# Completing a square for each off-diagonal term: one C–Cl σ bond and one lone pair of the anion [CH2-]Cl

The anion CH₂Cl⁻ (SMILES [CH2-]Cl). Bond lengths in Å: C–Cl 1.88. We keep 4 electrons in 3 localized RHF/6-31G orbitals, and freeze the other 22. Filled in the mean field: 1 = σ(C–Cl), 2 = sp(C). Empty: 3 = σ*(C–Cl). Only the repulsion integrals that round to at least 20 millihartree in size are kept, and the mean field of the others is included in h.

H = Σ h_pq E_pq + ½ Σ (pq|rs) (E_pq E_rs − δ_qr E_ps), where E_pq = a†_p↑ a_q↑ + a†_p↓ a_q↓. It is defined by these rounded integrals, in units of 5 millihartree, with h_pq = h_qp and (pq|rs) = (qp|rs) = (rs|pq). Any others are zero.
h11 = −341, h22 = −293, h33 = −240, h12 = −21, h13 = −32, h23 = −18
(11|11) = 114, (11|22) = 70, (11|33) = 95, (22|22) = 126, (22|33) = 96, (33|33) = 109
(13|13) = 22, (23|23) = 10
(11|13) = −8, (11|23) = 9, (22|12) = 4, (22|13) = 22, (33|13) = 15, (33|23) = 5
(12|23) = 5

Proved bounds are rounded outwards, the gaps between them come from the printed numbers, and a number after “at most” is rounded up. Means, estimates and other approximate numbers below are rounded one at a time, so a list of them can miss its exact total in the last digit, and one that shows as zero may just be small. The bounds and gains that are used to compare choices come from unrounded coefficients, so a proof with rounded ones can differ from them. Choices that are combined are tuned again together, so their gains do not simply add.

The aim is to bound the lowest energy E with two up and two down electrons from below, by using the Cauchy–Schwarz inequality to trade every term that moves electrons for terms that only count them.

## A trial state

H is small enough to diagonalize numerically, so we use the ground state and its energy to choose a short trial state, allowing up to nine configurations and 30 determinants in all. For an upper bound, mix these configurations, where |↑↓2⟩ means a†_1↑ a†_2↓ a†_3↑ a†_3↓ acting on the vacuum, and so on:
φ1 = |220⟩
φ2 = |022⟩
φ3 = |202⟩
φ4 = |↑↓2⟩ − |↓↑2⟩
φ5 = |↑2↓⟩ − |↓2↑⟩
The determinant |220⟩ has the energy −2·341 − 2·293 + 114 + 126 + 4·70 = −748. By the Slater–Condon rules, the lower triangle of ⟨φi|H + 748|φj⟩ is
φ1: 0
φ2: 22, 281
φ3: 10, 0, 145
φ4: 0, −34, −42, 326
φ5: −2, 44, −10, 8, 292
Take ψ = 50 φ1 − 4 φ2 − 4 φ3 − φ4 + φ5. Then ⟨ψ|H + 748|ψ⟩ = −6462 and ⟨ψ|ψ⟩ = 2536, so E ≤ −748 − 6462/2536 ≤ −750.54.

## The terms to pay for

Write a1 = a_1↑ and b1 = a_1↓, x1 = a1†a1 and y1 = b1†b1 for their occupations, x1′ = 1 − x1, and so on. Let D be the part of H that is diagonal in these occupations. The ground state can be taken even or odd under reversing all spins. Then a term and its mirror image have the same mean, so we add their coefficients, and we average over each determinant and its mirror image. Measured from −748, D has the values
|220⟩ 0, |2↑↓⟩ 51, |↑2↓⟩ 124, |202⟩ 145, |↑↓2⟩ 163, |022⟩ 281

The amplitude of a single hop can depend on the other occupations. Wherever the hop can act, we can rewrite it by using x + x′ = 1 and the fixed numbers of electrons: the x′ add up to 1 and the y′ add up to 1. We choose the form whose pieces will be cheapest, which usually means factors that are rarely 1 in ψ:
a2†a1: −42 + 8 y2 becomes −34 y1′ − 42 y2′ − 34 y3′
a3†a1: −64 − 16 y1 + 34 x2 + 44 y2 + 30 y3 becomes 44 y1′ − 16 y2′ − 2 y3′
a3†a2: −36 + 18 x1 + 18 y1 + 10 y3 becomes −8 y1′ + 10 y2′

The rest of H is then Σ t (X + X†), with these terms.

| term | X | t | 2t ⟨X⟩ in ψ |
| --- | --- | --- | --- |
| 1 | a1†b3†b2a2 | 10 | 0.03 |
| 2 | a1†b3†b1a3 | 22 | 0.02 |
| 3 | a2†b3†b2a1 | 10 | 0.00 |
| 4 | a2†b3†b2a3 | 10 | 0.00 |
| 5 | a3†b3†b1a1 | 22 | −3.47 |
| 6 | a3†b3†b2a2 | 10 | −1.58 |
| 7 | y1′a2†a1 | −34 | −0.11 |
| 8 | y2′a2†a1 | −42 | −0.13 |
| 9 | y3′a2†a1 | −34 | 0.00 |
| 10 | y1′a3†a1 | 44 | −0.14 |
| 11 | y2′a3†a1 | −16 | 0.00 |
| 12 | y3′a3†a1 | −2 | −0.08 |
| 13 | y1′a3†a2 | −8 | −0.01 |
| 14 | y2′a3†a2 | 10 | 0.00 |

## Choosing how to factor each term

If X = ±A†B, and α and β are positive with αβ ≥ t², then
α A†A + β B†B + t (X + X†) = (αA ± tB)†(αA ± tB)/α + (β − t²/α) B†B ≥ 0.
So the term can be traded for −α A†A − β B†B, which is diagonal. In a state where these two have the means p and q, the best ratio is α/β = q/p, and the trade costs 2|t| √(pq). We want the factoring with the smallest pq, among those with at most two fermion operators in each factor. To estimate p and q, use ψ, adding 0.001 to the probability of every determinant, without normalizing again, so that none is free.

Term 1, a1†b3†b2a2:
(b3a1)†(b2a2): ⟨x1y3⟩ ≈ 0.0111 and ⟨x2y2⟩ ≈ 0.9969, which costs about 2.10
−(b2†a1)†(b3†a2): ⟨x1y2′⟩ ≈ 0.0083 and ⟨x2y3′⟩ ≈ 0.9882, which costs about 1.81
(a2†a1)†(b3†b2): ⟨x1x2′⟩ ≈ 0.0097 and ⟨y2y3′⟩ ≈ 0.9892, which costs about 1.96
(b2†b3)†(a1†a2): ⟨y2′y3⟩ ≈ 0.010 and ⟨x1′x2⟩ ≈ 0.010, which costs about 0.20
−(a2†b3)†(a1†b2): ⟨x2′y3⟩ ≈ 0.0087 and ⟨x1′y2⟩ ≈ 0.0087, which costs about 0.17
(a2†b2†)†(a1†b3†): ⟨x2′y2′⟩ ≈ 0.0073 and ⟨x1′y3′⟩ ≈ 0.0014, which costs about 0.06
Take (a2†b2†)†(a1†b3†).

Term 2, a1†b3†b1a3:
(b3a1)†(b1a3): ⟨x1y3⟩ ≈ 0.0111 and ⟨x3y1⟩ ≈ 0.0111, which costs about 0.49
−(b1†a1)†(b3†a3): ⟨x1y1′⟩ ≈ 0.003 and ⟨x3y3′⟩ ≈ 0.002, which costs about 0.11
(a3†a1)†(b3†b1): ⟨x1x3′⟩ ≈ 0.989 and ⟨y1y3′⟩ ≈ 0.989, which costs about 43.52
(b1†b3)†(a1†a3): ⟨y1′y3⟩ ≈ 0.010 and ⟨x1′x3⟩ ≈ 0.010, which costs about 0.44
−(a3†b3)†(a1†b1): ⟨x3′y3⟩ ≈ 0.002 and ⟨x1′y1⟩ ≈ 0.003, which costs about 0.11
(a3†b1†)†(a1†b3†): ⟨x3′y1′⟩ ≈ 0.0014 and ⟨x1′y3′⟩ ≈ 0.0014, which costs about 0.06
Take (a3†b1†)†(a1†b3†).

Term 5, a3†b3†b1a1:
(b3a3)†(b1a1): ⟨x3y3⟩ ≈ 0.0174 and ⟨x1y1⟩ ≈ 0.9961, which costs about 5.79
−(b1†a3)†(b3†a1): ⟨x3y1′⟩ ≈ 0.0087 and ⟨x1y3′⟩ ≈ 0.9878, which costs about 4.08
(a1†a3)†(b3†b1): ⟨x1′x3⟩ ≈ 0.0101 and ⟨y1y3′⟩ ≈ 0.9892, which costs about 4.40
(b1†b3)†(a3†a1): ⟨y1′y3⟩ ≈ 0.0101 and ⟨x1x3′⟩ ≈ 0.9892, which costs about 4.40
−(a1†b3)†(a3†b1): ⟨x1′y3⟩ ≈ 0.0087 and ⟨x3′y1⟩ ≈ 0.9878, which costs about 4.08
(a1†b1†)†(a3†b3†): ⟨x1′y1′⟩ ≈ 0.00731 and ⟨x3′y3′⟩ ≈ 0.98680, which costs about 3.74
Take (a1†b1†)†(a3†b3†).

Term 6, a3†b3†b2a2:
(b3a3)†(b2a2): ⟨x3y3⟩ ≈ 0.0174 and ⟨x2y2⟩ ≈ 0.9969, which costs about 2.63
−(b2†a3)†(b3†a2): ⟨x3y2′⟩ ≈ 0.0087 and ⟨x2y3′⟩ ≈ 0.9882, which costs about 1.85
(a2†a3)†(b3†b2): ⟨x2′x3⟩ ≈ 0.0097 and ⟨y2y3′⟩ ≈ 0.9892, which costs about 1.96
(b2†b3)†(a3†a2): ⟨y2′y3⟩ ≈ 0.0097 and ⟨x2x3′⟩ ≈ 0.9892, which costs about 1.96
−(a2†b3)†(a3†b2): ⟨x2′y3⟩ ≈ 0.0087 and ⟨x3′y2⟩ ≈ 0.9882, which costs about 1.85
(a2†b2†)†(a3†b3†): ⟨x2′y2′⟩ ≈ 0.0073 and ⟨x3′y3′⟩ ≈ 0.9868, which costs about 1.70
Take (a2†b2†)†(a3†b3†).

Term 9, y3′a2†a1:
(b3†a2)†(b3†a1): ⟨x2y3′⟩ ≈ 0.988 and ⟨x1y3′⟩ ≈ 0.988, which costs about 67.18
−(a1†b3†)†(a2†b3†): ⟨x1′y3′⟩ ≈ 0.0014 and ⟨x2′y3′⟩ ≈ 0.0010, which costs about 0.08
(y3′)†(a2†a1): ⟨y3′⟩ ≈ 0.9892 and ⟨x1x2′⟩ ≈ 0.0097, which costs about 6.66
(a1†a2)†(y3′): ⟨x1′x2⟩ ≈ 0.0101 and ⟨y3′⟩ ≈ 0.9892, which costs about 6.80
Take −(a1†b3†)†(a2†b3†).

## Balancing the squares

Factor the other terms by the same rule. The bound will be the lowest value of what is left of D, so no determinant may be lowered too far. Each proof is tuned with a small margin for rounding and a slight preference for small α and β, which can lower its bound a little. With the ratios that suit ψ, |022⟩ would be left at about −8.7. Shifting the ratios numerically, to make the lowest value as high as possible, gives these.

| term | t | X | α A†A | β B†B | slack in ψ |
| --- | --- | --- | --- | --- | --- |
| 1 | 10 | (a2†b2†)†(a1†b3†) | 4.74 x2′y2′ | 21.1 x1′y3′ | 0.07 |
| 2 | 22 | (a3†b1†)†(a1†b3†) | 22 x3′y1′ | 22 x1′y3′ | 0.03 |
| 3 | 10 | (a1†b2†)†(a2†b3†) | 13.6 x1′y2′ | 7.36 x2′y3′ | 0.01 |
| 4 | 10 | (a3†b2†)†(a2†b3†) | 10 x3′y2′ | 10 x2′y3′ | 0.00 |
| 5 | 22 | (a1†b1†)†(a3†b3†) | 255 x1′y1′ | 1.9 x3′y3′ | 0.01 |
| 6 | 10 | (a2†b2†)†(a3†b3†) | 126 x2′y2′ | 0.8 x3′y3′ | 0.01 |
| 7 | −34 | −(a1†b1†)†(a2†b1†) | 8.76 x1′y1′ | 132 x2′y1′ | 0.00 |
| 8 | −42 | −(a1†b2†)†(a2†b2†) | 149 x1′y2′ | 11.84 x2′y2′ | 0.00 |
| 9 | −34 | −(a1†b3†)†(a2†b3†) | 27.53 x1′y3′ | 42 x2′y3′ | 0.01 |
| 10 | 44 | −(a1†b1†)†(a3†b1†) | 19.17 x1′y1′ | 101 x3′y1′ | 0.02 |
| 11 | −16 | −(a1†b2†)†(a3†b2†) | 21.7 x1′y2′ | 11.8 x3′y2′ | 0.01 |
| 12 | −2 | −(a1†b3†)†(a3†b3†) | 53 x1′y3′ | 0.08 x3′y3′ | 0.02 |
| 13 | −8 | −(a2†b1†)†(a3†b1†) | 13.4 x2′y1′ | 4.78 x3′y1′ | 0.00 |
| 14 | 10 | −(a2†b2†)†(a3†b2†) | 3.84 x2′y2′ | 26.1 x3′y2′ | 0.02 |

What is left of D is
|220⟩ −2.78, |2↑↓⟩ −2.63, |↑2↓⟩ −1.705, |202⟩ −1.42, |↑↓2⟩ −1.85, |022⟩ −1.93
Its lowest value gives E ≥ −748 − 2.78 = −750.78. That is at most 0.24 below the upper bound. The slacks in the table account for 0.21, and determinants that are left above the lowest for 0.02. Rounding accounts for the remaining 0.01.

## Looking for better squares

No ratios can do much better with these squares, because they can't rule out a mixture of determinants with about these probabilities, each including its mirror image, in which the terms lower the energy by as much as the squares allow:
|220⟩ 0.981, |2↑↓⟩ 0.0018, |↑2↓⟩ 0.0027, |202⟩ 0.0060, |↑↓2⟩ 0.00095, |022⟩ 0.0072
These are rounded, and any under 0.000001 are left out, so they may not add up to exactly 1.

A new square can help only if it rules that mixture out.
- Another factoring can help only if its pq is smaller for the mixture.
- Putting 1 = a†a + aa† between A† and B, for any spin orbital, gives factors with one more fermion operator, which lower fewer determinants.
- A square of two products lets its term lower the energy, whatever its sign in ψ. If the term doesn't really lower the energy, add a third product that cancels the other two on ψ. Its cross terms change other terms' coefficients.

For each term, we scan all the other factorings, and all the ways to insert 1 just once in its present factoring, to find which cost least for the mixture. We also scan the terms' factors for a third product that cancels well. The candidates are the most promising few of each kind, judged by their costs and by the terms' signs in ψ.

With the best unrounded ratios, the squares so far give about −750.75. Here are the candidates that the scan picks, with costs from the unrounded probabilities, and each with the rise from that when all the ratios are balanced again (computed, not proved).
1. Square a2†b2† + a1†b3† + 0.1 a3†b3† for term 1. That term's full cost for the mixture is 0.06, and it contributes 0.03 in ψ. Rise: 0.10.
2. Square a3†b1† + a1†b3† − 0.5 a1†b1† for term 2. That term's full cost for the mixture is 0.06, and it contributes 0.02 in ψ. Rise: 0.08.
3. Factor some of term 4 as −(b2†a2)†(b3†a3). Its cost for the mixture goes from 0.02 to 0.03. Rise: 0.00.
4. Square a1†b1† − a3†b1† + 0.06 a3†b3† for term 10. That term's full cost for the mixture is 0.27, and it contributes −0.14 in ψ. Rise: 0.00.
5. Factor some of term 14 as (b2†a3)†(b2†a2). Its cost for the mixture goes from 0.05 to 0.06. Rise: 0.00.
We add them in turn, largest rise first, and keep up to four that each gain more than 0.03 plus 6% of the gap to the upper bound, both alone and on top of those already kept. If together they close less than 15% of that gap, we keep none.
Take candidates 1 and 2, for a bound of about −750.60.

We scan again, and try five candidates, but none adds enough to keep. The best would raise the bound by about 0.01 (computed, not proved).

## The improved proof

With |A|² = A†A, subtract
20|a2†b2† + a1†b3† + 0.1 a3†b3†|², which takes 20 x2′y2′ + 20 x1′y3′ + 0.2 x3′y3′ from D
44|a3†b1† + a1†b3† − 0.5 a1†b1†|², which takes 44 x3′y1′ + 44 x1′y3′ + 11 x1′y1′ from D
That leaves t = −10 for term 1, t = −22 for term 2, t = 8 for term 6, t = 0 for term 10 and t = 0 for term 12.

| term | t | X | α A†A | β B†B | slack in ψ |
| --- | --- | --- | --- | --- | --- |
| 1 | −10 | (a2†b2†)†(a1†b3†) | 2.17 x2′y2′ | 46.1 x1′y3′ | 0.00 |
| 2 | −22 | (a3†b1†)†(a1†b3†) | 22 x3′y1′ | 22 x1′y3′ | 0.00 |
| 3 | 10 | (a1†b2†)†(a2†b3†) | 10.2 x1′y2′ | 9.81 x2′y3′ | 0.00 |
| 4 | 10 | (a3†b2†)†(a2†b3†) | 10 x3′y2′ | 10 x2′y3′ | 0.00 |
| 5 | 22 | (a1†b1†)†(a3†b3†) | 263 x1′y1′ | 1.85 x3′y3′ | 0.01 |
| 6 | 8 | (a2†b2†)†(a3†b3†) | 110 x2′y2′ | 0.59 x3′y3′ | 0.01 |
| 7 | −34 | −(a1†b1†)†(a2†b1†) | 8.09 x1′y1′ | 143 x2′y1′ | 0.00 |
| 8 | −42 | −(a1†b2†)†(a2†b2†) | 153 x1′y2′ | 11.53 x2′y2′ | 0.00 |
| 9 | −34 | −(a1†b3†)†(a2†b3†) | 44.2 x1′y3′ | 26.16 x2′y3′ | 0.02 |
| 11 | −16 | −(a1†b2†)†(a3†b2†) | 16.4 x1′y2′ | 15.61 x3′y2′ | 0.01 |
| 13 | −8 | −(a2†b1†)†(a3†b1†) | 6.34 x2′y1′ | 10.1 x3′y1′ | 0.00 |
| 14 | 10 | −(a2†b2†)†(a3†b2†) | 2.82 x2′y2′ | 35.5 x3′y2′ | 0.02 |

What is left of D is
|220⟩ −2.64, |2↑↓⟩ −2.54, |↑2↓⟩ −2.2, |202⟩ −1.52, |↑↓2⟩ −1.47, |022⟩ −1.09
Its lowest value gives E ≥ −748 − 2.64 = −750.64. That is at most 0.10 below the upper bound. The slacks in the table account for 0.07, the squares of three products for 0.00, and determinants that are left above the lowest for 0.02. Rounding accounts for the remaining 0.01.

## Result

So −750.64 ≤ E ≤ −750.54 is proved for this Hamiltonian. The window is 0.10 wide (about 0.50 millihartree), against the 2.54 by which the upper bound lies below the lowest determinant. Diagonalizing in floating point gives E ≈ −750.57, which isn't part of the proof.